Young-diagram inequalities for an SU(3) strip with four sites, two triangles and one pendant site per cell

For each n ∈ ℤ, the sites aₙ, bₙ, cₙ and dₙ have three states (colours), P swaps two sites, and

H = Σₙ [P(aₙ, bₙ) + P(bₙ, aₙ₊₁) + P(aₙ, cₙ) + P(cₙ, aₙ₊₁) + 2 P(bₙ, cₙ) + P(cₙ, dₙ)].

Bound the ground-state energy per cell, e, in exact rationals.

Bounds and percentage ranges are rounded outwards (lower ends down, upper ends up). The gap and percentages come from the printed bounds.

Averaged over n, let x = ⟨P(aₙ, bₙ) + P(bₙ, aₙ₊₁)⟩/2, y = ⟨P(aₙ, cₙ) + P(cₙ, aₙ₊₁)⟩/2, z = ⟨P(bₙ, cₙ)⟩ and u = ⟨P(cₙ, dₙ)⟩, so that e = 2x + 2y + 2z + u. A block here is two groups of sites, with one coupling inside each and one between them. The sum P(A) of all swaps in a group equals Σ(column − row) over the boxes of its Young diagram, which has at most three rows and is written by row lengths. The swaps across are P(A; B) = P(A ∪ B) − P(A) − P(B), and α⊗β → γ gives the diagrams of A, B and A ∪ B. A block's lowest level, averaged over its images under the lattice's symmetries, is a linear inequality on the means, and a linear program combines these.

Single bonds give x ≥ −1, y ≥ −1, z ≥ −1 and u ≥ −1, so e ≥ −2 − 2 − 2 − 1 = −7. Such blocks of three gain nothing in x, y, z and u alone.

Blocks of four sites:
- P(a₁, a₂; b₁, c₁) is least for [11]⊗[2] → [211], at −2 + 1 − 1 = −2, tied with [2]⊗[11] → [211] and [2]⊗[2] → [22], so x + y ≥ −1 (the last optimum had −2).
- P(a₁, c₁, a₂; b₁) is least for [21]⊗[1] → [211], at −2 − 0 = −2, so 2x + z ≥ −2 (was −3).
- P(a₁, b₁, d₁; c₁) is least for [21]⊗[1] → [211], at −2 − 0 = −2, so y + z + u ≥ −2 (was −3).
Then e = (x + y) + (1/2)(2x + z) + (y + z + u) + (1/2)z ≥ −1 − 1 − 2 − 1/2 = −9/2 = −4.5. An optimal point is x = −1/2, y = −1/2, z = −1, u = −1/2.

Blocks of five sites:
- P(a₁, b₁, d₁, a₂; c₁) is least for [22]⊗[1] → [221], at −2 − 0 = −2, tied with [31]⊗[1] → [311], so 2y + z + u ≥ −2 (was −5/2).
Then e = (2x + z) + (2y + z + u) ≥ −2 − 2 = −4. An optimal point is x = −3/4, y = −1/4, z = −1/2, u = −1. Such blocks of six gain nothing in x, y, z and u alone.

All two-group blocks of up to six among seven consecutive sites (ordered a₁, b₁, c₁, d₁, a₂, …), with 17 unknowns, stay at −4.

From above, take products of antisymmetrized blocks. A swap is −1 inside one, and between blocks its mean is the chance of equal colours. Periods of 1, 2 and 3 cells were searched.
- Single sites, repeated every cell: give colour 1 to a₁, d₁, colour 2 to b₁ and colour 3 to c₁. Then x = 0, y = 0, z = 0 and u = 0, so e ≤ 0.
- Pairs, repeated every cell: antisymmetrize b₁c₁ in colours {1, 2}; give colour 3 to a₁, d₁. Then x = 0, y = 0, z = −1 and u = 0, so e ≤ −2.
- Up to three sites, repeated every cell: antisymmetrize a₁b₁c₁ in a singlet; give colour 1 to d₁. Then x = (−1 + 1/3)/2 = −1/3, y = (−1 + 1/3)/2 = −1/3, z = −1 and u = 1/3, so e ≤ −3.

Numerically, weighted clusters of 9 sites certify e ≥ −3.738 (1 s for the best cluster tried), and a matrix-product state of bond dimension 32 certifies e ≤ −3.599 (2 s). The gap between the rational bounds −4 and −3 is 1.00, about 17% of the best upper bound's depth below the infinite-temperature energy of 7/3. By the numerical bounds, the rational lower bound's own error is 26 to 41% of that gap.

The matrix-product state has x = −0.390, y = −0.310, z = −0.963 and u = −0.274 (uncertified). Its excess over −4, which includes its own error, is the sum of each inequality's slack times its multiplier:

inequality | slack | multiplier | product
2x + z ≥ −2 | 0.257 | 1 | 0.257
2y + z + u ≥ −2 | 0.143 | 1 | 0.143

These products, from the rounded means, add up to 0.400.

With coupling J on the x, y and u bonds, e = 2Jx + 2Jy + 2z + Ju. The inequalities above give:

J | optimal x, y, z, u | e ≥
0 to 1 | −1/2, 0, −1, −1 | −2 − 2J
1 to 8 | −3/4, −1/4, −1/2, −1 | −1 − 3J